Casimir bounds for spins 2 on a 12-site fragment of the kagome lattice

All 12 sites have spin s = 2. H = Σ J Sᵢ·Sⱼ over 16 bonds:
J = 3 on 4–5, 4–6, 5–7, 6–8, 7–9, 8–9
J = 1 on 1–2, 1–3, 2–3, 3–4, 3–5, 8–10, 9–10, 10–11, 10–12, 11–12
Bound E₀, the lowest of its 2.4×10⁸ energies, by splitting H into solvable pieces.

Bounds are rounded outwards (lower ones down, upper ones up). Gaps, the slack and its shares come from the printed numbers.

If H is a sum of pieces, E₀ is at least the sum of their lowest eigenvalues. S(A) sums the spins on the sites A, so S(A)² = Σ s(s+1) + 2Σ Sᵢ·Sⱼ. Two such spins of sizes a and b, coupled to c (written a ⊗ b → c), have S(A)·S(B) = [c(c+1) − a(a+1) − b(b+1)]/2. Images are under the 16 symmetries generated by (11 12), (4 5)(6 7)(8 9), (1 2) and (1 11)(2 12)(3 10)(4 8)(5 9).

Minimizing each bond, E₀ ≥ −10×2×(2 + 1) − 6×3×2×(2 + 1) = −168. That would need S₃·S(1,2,4,5) = −4×6 = −24, below its minimum −18.

A star is a site with some of its neighbours. A linear program shares the couplings among stars:
  S₄·S(3,5,6) ≥ −2×(6 + 1) = −14; likewise S₅·S(3,4,7), S₈·S(6,9,10) and S₉·S(7,8,10)
  0.5 S₁·S(2,3) ≥ −0.5×2×(4 + 1) = −5; likewise S₂·S(1,3), S₁₁·S(10,12) and S₁₂·S(10,11)
  0.5 S₃·S(1,2) ≥ −0.5×2×(4 + 1) = −5; likewise S₁₀·S(11,12)
  0.5 S₄·S(5,6) ≥ −0.5×2×(4 + 1) = −5; likewise S₅·S(4,7), S₈·S(6,9) and S₉·S(7,8)
  1.5 S₆·S(4,8) ≥ −1.5×2×(4 + 1) = −15; likewise S₇·S(5,9)
Pairs in several pieces get their full J: 2×0.5 = 1 on 1–2, 1–3; 2×1 + 2×0.5 = 3 on 4–5; 1.5 + 1 + 0.5 = 3 on 4–6 (and pairs equivalent by symmetry). So E₀ ≥ −4×14 − 4×5 − 2×5 − 4×5 − 2×15 = −136. No weights do better: ⟨Sᵢ·Sⱼ⟩ = −5 on 1–2, 1–3, 2–3, 4–5, 4–6, 5–7, 6–8, 7–9, 8–9, 10–11, 10–12, 11–12; −4 on 3–4, 3–5, 8–10, 9–10 obeys all such inequalities at this energy. But it makes S(1,2,3)² = 18 + 2×(−3×5) = −12, below its minimum 0.

Adding triangles:
  0.5 S(1,2,3)² ≥ 0; likewise S(10,11,12)²
  0.5 S(3,4,5)² ≥ 0; likewise S(8,9,10)²
  S₄·S(5,6) ≥ −2×(4 + 1) = −10; likewise S₅·S(4,7), S₈·S(6,9) and S₉·S(7,8)
  2 S₆·S(4,8) ≥ −2×2×(4 + 1) = −20; likewise S₇·S(5,9)
Pairs in several pieces get their full J: 3×1 = 3 on 4–5; 2 + 1 = 3 on 4–6 (and pairs equivalent by symmetry). Subtract the squares' s(s+1) terms, 6×6 = 36. So E₀ ≥ −4×10 − 2×20 − 36 = −116.

S(A)², S(B)² and S(A)·S(B) commute, so mixed pieces are solvable too, bonded or not:
  0.3 S₃·S(1,2,4,5) + 0.075 S(1,2,4,5)² is least at 2 ⊗ 4 → 2: 0.3×(−10) + 0.075×20 = −1.5 [2 images]
  −0.15 S(4,5)·S(1,2,3) + 0.01 S(4,5)² + 0.2 S(1,2,3)² is least at 4 ⊗ 1 → 5: −0.15×4 + 0.01×20 + 0.2×2 = 0 [2 images]
  0.3 S₃·S(1,2) + 0.225 S(1,2)² is least at 2 ⊗ 2 → 0: 0.3×(−6) + 0.225×6 = −0.45 [2 images]
  0.85 S₃·S(4,5) + 0.645 S(4,5)² is least at 2 ⊗ 1 → 1: 0.85×(−3) + 0.645×2 = −1.26 [2 images]
  0.77 S₄·S(5,6) ≥ −0.77×2×(4 + 1) = −7.7; likewise S₅·S(4,7), S₈·S(6,9) and S₉·S(7,8)
  2.23 S₆·S(4,8) ≥ −2.23×2×(4 + 1) = −22.3; likewise S₇·S(5,9)
Pairs in several pieces get their full J: 0.45 + 0.4 + 0.15 = 1 on 1–2; 0.4 + 2×0.3 = 1 on 1–3; 0.15 − 0.15 = 0 on 1–4; 0.85 + 0.3 − 0.15 = 1 on 3–4; 1.29 + 2×0.77 + 0.15 + 0.02 = 3 on 4–5; 2.23 + 0.77 = 3 on 4–6 (and pairs equivalent by symmetry). Subtract the squares' s(s+1) terms, 5.32×6 = 31.92. So E₀ ≥ −2×1.5 − 2×0.45 − 2×1.26 − 4×7.7 − 2×22.3 − 31.92 = −113.74.

Any state's mean energy bounds E₀ from above. A collinear state with 2, 4, 7, 8, 10 down frustrates 1–3, 3–5, 8–10, 11–12 and gives −6×12 − 6×4 + 4×4 = −80. In a coupled state Sᵢ acts as gᵢS(A) (projection theorem), with g = 1 at first. Joining A to B adds the energy K times the product S(A)·S(B), where K = Σ J gᵢgⱼ over the bonds between them:
  Align S(5,6) to 4: g = 1/2.
  Align S(7,8) to 4: g = 1/2.
  S₁₁ with S₁₂, 2 ⊗ 2 → 2: product (6 − 6 − 6)/2 = −3, K = 1, energy −3; g scales by 1/2 and 1/2.
  S(7,8) with S₉, 4 ⊗ 2 → 2: product (6 − 20 − 6)/2 = −10, K = 2×3×(1/2) = 3, energy −30; g scales by (20 − 10)/6 = 5/3 and −2/3.
  S₁ with S₂, 2 ⊗ 2 → 2: product (6 − 6 − 6)/2 = −3, K = 1, energy −3; g scales by 1/2 and 1/2.
  S₁₀ with S(11,12), 2 ⊗ 2 → 0: product (0 − 6 − 6)/2 = −6, K = 2×1×(1/2) = 1, energy −6.
  S₄ with S(7,8,9), 2 ⊗ 2 → 4: product (20 − 6 − 6)/2 = 4, K = 0, energy 0; g scales by 1/2 and 1/2.
  S(4,7,8,9) with S(5,6), 4 ⊗ 4 → 0: product (0 − 20 − 20)/2 = −20, K = 2×3×(1/2)×(1/2) + 2×3×(5/12)×(1/2) = 2.75, energy −55.
  S(1,2) with S₃, 2 ⊗ 2 → 0: product (0 − 6 − 6)/2 = −6, K = 2×1×(1/2) = 1, energy −6.
So E₀ ≤ −2×3 − 30 − 2×6 − 55 = −103, with S = 0.

method | certified E₀ | relative gap to −106.19
16 bonds | ≥ −168.00 | 58%
+ 44 stars | ≥ −136.00 | 28%
+ 4 triangles | ≥ −116.00 | 9.2%
14 pieces as above | ≥ −113.74 | 7.1%
SDP, ⟨O†O⟩ ≥ 0 for O linear in the spins (17 moments, <0.1 s) | ≥ −128.01 | 21%
SDP, O quadratic (366 moments, 0.3 s) | ≥ −106.90 | 0.67%
collinear | ≤ −80.00 | 25%
coupled | ≤ −103.00 | 3.0%
matrix-product state (80 multiplets kept, S = 0, 2 s) | ≤ −106.19 | 0

Uncertified ⟨Sᵢ·Sⱼ⟩, averaged over images, in the matrix-product state (coupled state in brackets): −3.00 (−3.00) on 1–2, −2.99 (−3.00) on 1–3, −0.36 (0.00) on 3–4, −4.78 (−5.00) on 4–5, −4.84 (−4.58) on 4–6. The last split's slack, −106.19 + 113.74 = 7.55, divides among its pieces by how far their means in that state (from unrounded correlations) exceed their minima:
piece | mean | minimum | share with images
0.85 S₃·S(4,5) + 0.645 S(4,5)² | 0.95 | −1.26 | 59%
2.23 S₆·S(4,8) | −21.59 | −22.3 | 19%
0.77 S₄·S(5,6) | −7.41 | −7.7 | 15%
0.3 S₃·S(1,2,4,5) + 0.075 S(1,2,4,5)² | −1.27 | −1.5 | 6%
−0.15 S(4,5)·S(1,2,3) + 0.01 S(4,5)² + 0.2 S(1,2,3)² | 0.040 | 0 | 1%
0.3 S₃·S(1,2) + 0.225 S(1,2)² | −0.441 | −0.45 | <0.5%